Counting the levels of a harmonic trap with a Gaussian dimple

In the continuum in three dimensions, H = −½∇² + V(r) (ħ = 1, unit mass), with V(r) = r²/2 − e^(−2r²). For E = 7, 5 and 3.5, limit the number N(ℓ) of levels below E with angular momentum ℓ, and the total Σ(2ℓ + 1)N(ℓ).

Limits and their constants are rounded outwards to the digits shown (lower ones down, upper ones up), before being turned into whole counts. The tables' limits and the percentages come from the printed numbers.

In t = ln r, N(ℓ) counts the levels of −d²/dt² − q below −λ², where λ = ℓ + ½ and q = r²(E − V)/0.5. At E = 7, q = 14r² − r⁴ + 2r²e^(−2r²), which peaks at r ≈ 2.6 and vanishes at 3.74. As q ≤ 49.01 ≤ 7.5², only ℓ ≤ 6 can count (Hardy). Each nodal interval needs its own share of ∫q₊^p dt, where q₊ = max(q, 0) (Bargmann for p = 1, otherwise Glaser–Martin–Grosse–Thirring):
∫q₊ dt ≈ 49.500, times 1/2, gives N ≤ 24.76/λ
∫q₊² dt ≈ 1607.3, times 3/16, gives N ≤ 301.4/λ³
∫q₊⁴ dt ≈ 2638000, times 945/8192, gives N ≤ 304400/λ⁷
∫√q₊ dt ≈ 11.161, times 2/π, gives N ≤ 7.11, as V is monotonic (Calogero–Cohn)
Solvable wells in t, with y ∝ r^b, give both limits. Morse's c + A(2y − y²) has ⌈(√A − √(λ² − c))/|b| − ½⌉ levels. A negative count means none. Interval arithmetic proves:
(a) Aimed at ℓ = 0, y = (r/2.6)² allows q ≥ 47(2y − y²), so N ≥ ⌈2.927 − λ/2⌉.
(b) Aimed at ℓ = 0, y = (r/2.8)² allows q ≤ 0.11 + 58(2y − y²), so N ≤ ⌈3.308 − √(λ² − 0.11)/2⌉.
The table has the three integral limits that depend on λ, which are to be rounded down, and the lettered ones, which are to be rounded up. Then come the range that all the limits prove, Calogero and Cohn's included, and the true N from a validated node count.
ℓ | p=1 | p=2 | p=4 | (a) | (b) | proved | N
0 | 49.6 | 2420 | 39000000 | 2.67 | 3.13 | 3–4 | 3
1 | 16.6 | 89.4 | 17900 | 2.17 | 2.58 | 3 | 3
2 | 9.91 | 19.3 | 499 | 1.67 | 2.07 | 2–3 | 2
3 | 7.08 | 7.03 | 47.4 | 1.17 | 1.57 | 2 | 2
4 | 5.51 | 3.31 | 8.15 | 0.67 | 1.07 | 1–2 | 1
5 | 4.51 | 1.82 | 1.9995 | 0.17 | 0.57 | 1 | 1
6 | 3.81 | 1.10 | 0.63 | −0.33 | 0.07 | 0 | 0
The total, 56, is bracketed by 3 + 9 + 10 + 14 + 9 + 11 = 56 and 4 + 9 + 15 + 14 + 18 + 11 = 71. For ℓ ≤ 6, Bargmann alone allows 319, and all the integrals 150. Numerically, as λ rises from ½, N drops at λ ≈ 2.06, 4.01 and 6.00. These have Σλ ≈ 12.07 and Σλ³ ≈ 289.2, which are 49% and 96% of their Lieb–Thirring limits, 24.76 and 301.4.

At E = 5, q = 10r² − r⁴ + 2r²e^(−2r²), which peaks at r ≈ 2.2 and vanishes at 3.16. As q ≤ 25.01 ≤ 5.5², only ℓ ≤ 4 can count. The integrals are about 25.500, 421.29, 179400 and 8.0482, so N ≤ 12.76/λ, 79.00/λ³, 20700/λ⁷ and 5.13.
(a) Aimed at ℓ = 0, y = (r/2.2)² allows q ≥ 24(2y − y²), so N ≥ ⌈1.949 − λ/2⌉.
(b) Aimed at ℓ = 3, y = (r/2.3)² allows q ≤ 0.75 + 25(2y − y²), so N ≤ ⌈2.000 − √(λ² − 0.75)/2⌉ for λ² > 0.75.
(c) Aimed at ℓ = 0, y = (r/2.4)² allows q ≤ 0.12 + 31(2y − y²), so N ≤ ⌈2.284 − √(λ² − 0.12)/2⌉.
ℓ | p=1 | p=2 | p=4 | (a) | (b) | (c) | proved | N
0 | 25.6 | 632 | 2650000 | 1.69 | none | 2.11 | 2–3 | 2
1 | 8.51 | 23.5 | 1220 | 1.19 | 1.39 | 1.56 | 2 | 2
2 | 5.11 | 5.06 | 33.92 | 0.69 | 0.83 | 1.05 | 1 | 1
3 | 3.65 | 1.85 | 3.22 | 0.19 | 0.31 | 0.55 | 1 | 1
4 | 2.84 | 0.87 | 0.56 | −0.31 | −0.20 | 0.05 | 0 | 0
The total, 20, is bracketed by 2 + 6 + 5 + 7 = 20 and 3 + 6 + 5 + 7 = 21.

At E = 3.5, q = 7r² − r⁴ + 2r²e^(−2r²), which peaks at r ≈ 1.9 and vanishes at 2.65. As q ≤ 12.26 ≤ 4.5², only ℓ ≤ 3 can count. The integrals are about 12.750, 103.17, 10513 and 5.7282, so N ≤ 6.376/λ, 19.35/λ³, 1213/λ⁷ and 3.65.
(a) Aimed at ℓ = 0, y = (r/1.8)² allows q ≥ −0.18 + 12(2y − y²), so N ≥ ⌈1.232 − √(λ² + 0.18)/2⌉.
(b) Aimed at ℓ = 2, y = (r/1.9)² allows q ≤ 0.56 + 12(2y − y²), so N ≤ ⌈1.233 − √(λ² − 0.56)/2⌉ for λ² > 0.56.
(c) Aimed at ℓ = 0, y = (r/2)² allows q ≤ 0.08 + 16(2y − y²), so N ≤ ⌈1.500 − √(λ² − 0.08)/2⌉.
ℓ | p=1 | p=2 | p=4 | (a) | (b) | (c) | proved | N
0 | 12.8 | 155 | 156000 | 0.90 | none | 1.30 | 1–2 | 2
1 | 4.26 | 5.74 | 70.995 | 0.45 | 0.59 | 0.77 | 1 | 1
2 | 2.56 | 1.24 | 1.99 | −0.04 | 0.05 | 0.26 | 0–1 | 1
3 | 1.83 | 0.46 | 0.19 | −0.54 | −0.47 | −0.24 | 0 | 0
The total, 10, is bracketed by 1 + 3 = 4 and 2 + 3 + 5 = 10.

Where the rounded working above lands on a short decimal, the bound is taken one unit further out, to allow for the digits not shown.